Traces of powers of H for five Pauli strings on three qubits

Each site has a spin ½ with Pauli matrices X, Y, Z, and a string is a product of these. From symmetries and four moments of the spectrum, bound the lowest eigenvalue E₀ of
  (a) H = −X₁ − X₃ + X₂X₃ − Z₂Y₃ − X₁Z₂X₃
  (b) H = −3X₁ + X₃ − 3X₂X₃ + 2Z₂Y₃ + X₁Z₂X₃
  (c) H = 2X₁ + X₃ − 2X₂X₃ + 2Z₂Y₃ − 2X₁Z₂X₃

Bounds are rounded outwards (lower ones down, upper ones up). Percentages come from the rounded numbers as printed.

(a) Let τ be the trace divided by 8, which picks out the constant term. Then τ(H) = 0 and τ(H²) = 1 + 1 + 1 + 1 + 1 = 5. The commuting pairs give
  2(−X₁)(−X₃) = 2X₁X₃
  2(−X₁)(X₂X₃) = −2X₁X₂X₃
  2(−X₁)(−Z₂Y₃) = 2X₁Z₂Y₃
  2(−X₁)(−X₁Z₂X₃) = 2Z₂X₃
  2(−X₃)(X₂X₃) = −2X₂
  2(−X₃)(−X₁Z₂X₃) = 2X₁Z₂
  2(X₂X₃)(−Z₂Y₃) = −2Y₂Z₃
so H² = 5 + 2X₁X₃ − 2X₁X₂X₃ + 2X₁Z₂Y₃ + 2Z₂X₃ − 2X₂ + 2X₁Z₂ − 2Y₂Z₃. Pairing equal strings, τ(H³) = 0 and τ(H⁴) = 5² + 2² + 2² + 2² + 2² + 2² + 2² + 2² = 53.

By Samuelson's inequality, a value taken by a fraction w of a list is within √(variance·(1/w − 1)) of its mean. With w = 1/8, E₀ ≥ −√(5·7) = −√35 ≥ −5.9161.

The string Y₁X₂Y₃ anticommutes with every term, so −E₀ is a level of equal multiplicity, and E₀² fills at least 1/4 of the spectrum of H². For H², the variance is τ(H⁴) − τ(H²)². Here the mean is 5 and the variance is 53 − 25 = 28. So E₀² ≤ 5 + √(28·3) = 5 + 2√21, and E₀ ≥ −3.7637.

The best mixed state proportional to (H − b)² has as its energy the lower root of τ(H²)x² − τ(H³)x − τ(H²)². From 5x² − 25 = 0, E₀ ≤ −√5 ≤ −2.2360. To do better, take these blocks side by side (unnormalized, with Z = 1 on ↑):
  |↑⟩ + |↓⟩ on site 1, with ⟨X₁⟩ = 1
  6|↑↑⟩ + (5 + 3i)|↑↓⟩ + (−2 − 2i)|↓↑⟩ + (−3 + i)|↓↓⟩ on sites 2 and 3, with ⟨X₃⟩ = 17/22, ⟨X₂X₃⟩ = −17/22, ⟨Z₂X₃⟩ = ⟨Z₂Y₃⟩ = 13/22
A term's mean is the product of its parts' means in the blocks. This gives ⟨H⟩ = −1 − 17/22 − 17/22 − 13/22 − 13/22 = −41/11 ≤ −3.7272.

Hence −3.7637 ≤ E₀ ≤ −3.7272, a gap of 0.98% of the trial energy's depth below the spectrum's mean (at 0). Numerically (uncertified) E₀ ≈ −3.7321, so the lower bound has 87% of the slack.

(b) Here τ(H²) = 9 + 1 + 9 + 4 + 1 = 24. The commuting pairs give
  2(−3X₁)(X₃) = −6X₁X₃
  2(−3X₁)(−3X₂X₃) = 18X₁X₂X₃
  2(−3X₁)(2Z₂Y₃) = −12X₁Z₂Y₃
  2(−3X₁)(X₁Z₂X₃) = −6Z₂X₃
  2(X₃)(−3X₂X₃) = −6X₂
  2(X₃)(X₁Z₂X₃) = 2X₁Z₂
  2(−3X₂X₃)(2Z₂Y₃) = −12Y₂Z₃
so H² = 24 − 6X₁X₃ + 18X₁X₂X₃ − 12X₁Z₂Y₃ − 6Z₂X₃ − 6X₂ + 2X₁Z₂ − 12Y₂Z₃. Pairing equal strings, τ(H³) = 0 and τ(H⁴) = 24² + 6² + 18² + 12² + 6² + 6² + 2² + 12² = 1300.

With w = 1/8, E₀ ≥ −√(24·7) = −2√42 ≥ −12.9615.

The string Y₁X₂Y₃ anticommutes with every term, so E₀² fills at least 1/4 of the spectrum of H². Here the mean is 24 and the variance is 1300 − 576 = 724. So E₀² ≤ 24 + √(724·3) = 24 + 2√543, and E₀ ≥ −8.4027.

From 24x² − 576 = 0, E₀ ≤ −2√6 ≤ −4.8989. To do better, take these blocks side by side:
  |↑⟩ + |↓⟩ on site 1, with ⟨X₁⟩ = 1
  5|↑↑⟩ + (−3 − 4i)|↑↓⟩ + (−2 − 4i)|↓↑⟩ + (4 − i)|↓↓⟩ on sites 2 and 3, with ⟨X₃⟩ = −38/87, ⟨X₂X₃⟩ = 28/29, ⟨Z₂X₃⟩ = −22/87, ⟨Z₂Y₃⟩ = −76/87
This gives ⟨H⟩ = −3 − 38/87 − 3·(28/29) + 2·(−76/87) − 22/87 = −25/3 ≤ −8.3333.

Hence −8.4027 ≤ E₀ ≤ −8.3333, a gap of 0.83% of the trial energy's depth below the spectrum's mean (at 0). Numerically E₀ ≈ −8.3446, so the lower bound has 84% of the slack.

(c) Here τ(H²) = 4 + 1 + 4 + 4 + 4 = 17. The commuting pairs give
  2(2X₁)(X₃) = 4X₁X₃
  2(2X₁)(−2X₂X₃) = −8X₁X₂X₃
  2(2X₁)(2Z₂Y₃) = 8X₁Z₂Y₃
  2(2X₁)(−2X₁Z₂X₃) = −8Z₂X₃
  2(X₃)(−2X₂X₃) = −4X₂
  2(X₃)(−2X₁Z₂X₃) = −4X₁Z₂
  2(−2X₂X₃)(2Z₂Y₃) = −8Y₂Z₃
so H² = 17 + 4X₁X₃ − 8X₁X₂X₃ + 8X₁Z₂Y₃ − 8Z₂X₃ − 4X₂ − 4X₁Z₂ − 8Y₂Z₃. Pairing equal strings, τ(H³) = 0 and τ(H⁴) = 17² + 4² + 8² + 8² + 8² + 4² + 4² + 8² = 593.

With w = 1/8, E₀ ≥ −√(17·7) = −√119 ≥ −10.9088.

The string Y₁X₂Y₃ anticommutes with every term, so E₀² fills at least 1/4 of the spectrum of H². Here the mean is 17 and the variance is 593 − 289 = 304. So E₀² ≤ 17 + √(304·3) = 17 + 4√57, and E₀ ≥ −6.8702.

From 17x² − 289 = 0, E₀ ≤ −√17 ≤ −4.1231. To do better, take these blocks side by side:
  |↑⟩ − |↓⟩ on site 1, with ⟨X₁⟩ = −1
  7|↑↑⟩ + (−5 − 5i)|↑↓⟩ + (−2 − 4i)|↓↑⟩ + (4 − 2i)|↓↓⟩ on sites 2 and 3, with ⟨X₃⟩ = ⟨Z₂X₃⟩ = −70/139, ⟨X₂X₃⟩ = 116/139, ⟨Z₂Y₃⟩ = −110/139
This gives ⟨H⟩ = 2·(−1) − 70/139 − 2·(116/139) + 2·(−110/139) − 2·(−1)·(−70/139) = −940/139 ≤ −6.7625.

Hence −6.8702 ≤ E₀ ≤ −6.7625, a gap of 1.6% of the trial energy's depth below the spectrum's mean (at 0). Numerically E₀ ≈ −6.7747, so the lower bound has 89% of the slack.